Frustrating spins 1/2 on a pair of butterflies sharing a body site

All 7 sites have spin s = 1/2. H = Σ J Sᵢ·Sⱼ over 10 bonds:
J = 2 on 2–4, 2–5, 2–6, 2–7
J = 1 on 1–2, 2–3
J = x on 1–4, 1–5, 3–6, 3–7
As x rises from 0, bound the first point x* at which the ground state's total spin changes.

Bounds are rounded outwards (lower ones down, upper ones up), and the intercepts and slopes of the states' lines are rounded up. Percentages come from the printed bounds.

Write H = A + xB. For x ≤ 0, Lieb–Mattis applies to the sublattices {1,3…7} and {2}, of spins 6×1/2 = 3 and 1/2, so S = 5/2. Let E be the lowest energy with S = 5/2, and F that of the other 3 sectors. Certified diagonalization (<0.1 s) gives, at x = 0:
S | multiplets | energy ≥ | slope ⟨B⟩ ≤
1/2 | 14 | −2.501 | −1.499
3/2 | 14 | −3.001 | 0.001
5/2 | 6 | −3.408 | 0.980
7/2 | 1 | 2.499 | 1.001

Split B into solvable pieces, with S(…) summing spins:
  S₁·S(4,5) ≥ −(1/2)×(1 + 1) = −1; likewise S₃·S(6,7)
So B ≥ −2×1 = −2. By Weyl, F ≥ −3.001 − 2x while E's state at x = 0 gives E ≤ −3.407 + 0.98x, so x* ≥ 0.406/2.98 ≥ 0.136.

E and F are concave, so they lie above their chords and below their states' lines ⟨A⟩ + x⟨B⟩. The spin holds while one of E's lines is under F's chords, and has changed once one of F's lines is under E's chords. A coarse scan first finds the spin changed at x = 0.5, so start there.
x = 0.5: E ≥ −2.92 with line −3.405 + 0.972x, and F ≥ −3.406 (S = 1/2) with line −2.443 − 1.924x.
  −3.407 + 0.98x minus F's chord is −0.406 at 0 and 0.489 at 0.5, so x* ≥ 0.5×0.406/0.895 ≥ 0.22.
  −2.443 − 1.924x minus E's chord is 0.965 at 0 and −0.485 at 0.5, so x* ≤ 0.5×0.965/1.45 ≤ 0.34.
x = 0.3: E ≥ −3.115 with line −3.406 + 0.976x, and F ≥ −3.052 (S = 3/2) with line −2.962 − 0.298x.
  [0, 0.3] is safe: at worst, at 0.3, −3.113 < −3.052.
  −3.405 + 0.972x minus F's chord is −0.0614 at 0.3 and 0.487 at 0.5, so x* ≥ 0.3 + 0.2×0.0614/0.5484 ≥ 0.322.
  −2.443 − 1.924x minus E's chord is 0.0948 at 0.3 and −0.485 at 0.5, so x* ≤ 0.3 + 0.2×0.0948/0.5798 ≤ 0.333.
x = 0.34: E ≥ −3.0754 with line −3.4067 + 0.9745x, and F ≥ −3.1006 (S = 1/2) with line −2.4587 − 1.8875x.
  −3.4067 + 0.9745x minus F's chord is −0.06235 at 0.3 and 0.02523 at 0.34, so x* ≥ 0.3 + 0.04×0.06235/0.08758 ≥ 0.3284.
  −2.4587 − 1.8875x minus E's chord is 0.09005 at 0.3 and −0.02505 at 0.34, so x* ≤ 0.3 + 0.04×0.09005/0.1151 ≤ 0.3313.
x = 0.33: E ≥ −3.0852 with line −3.4067 + 0.9747x, and F ≥ −3.0817 (S = 1/2) with line −2.4598 − 1.8842x.
  [0.3, 0.33] is safe: at worst, at 0.33, −3.085 < −3.082.
  −3.4067 + 0.9745x minus F's chord is −0.003415 at 0.33 and 0.02523 at 0.34, so x* ≥ 0.33 + 0.01×0.003415/0.028645 ≥ 0.3311.

So 0.3311 ≤ x* ≤ 0.3313. The width is 0.060% of the lower end, and Weyl's bound reached 41% of that end. To first order in x, S = 1/2 would cross at (−2.501 + 3.408)/(0.98 + 1.499) ≈ 0.366. Classical spins start to cant near 0.400. Further diagonalization finds a ground state with S = 1/2 at x = 0.332, 0.5, 1, 1.5, 2, 3, 5 and 10.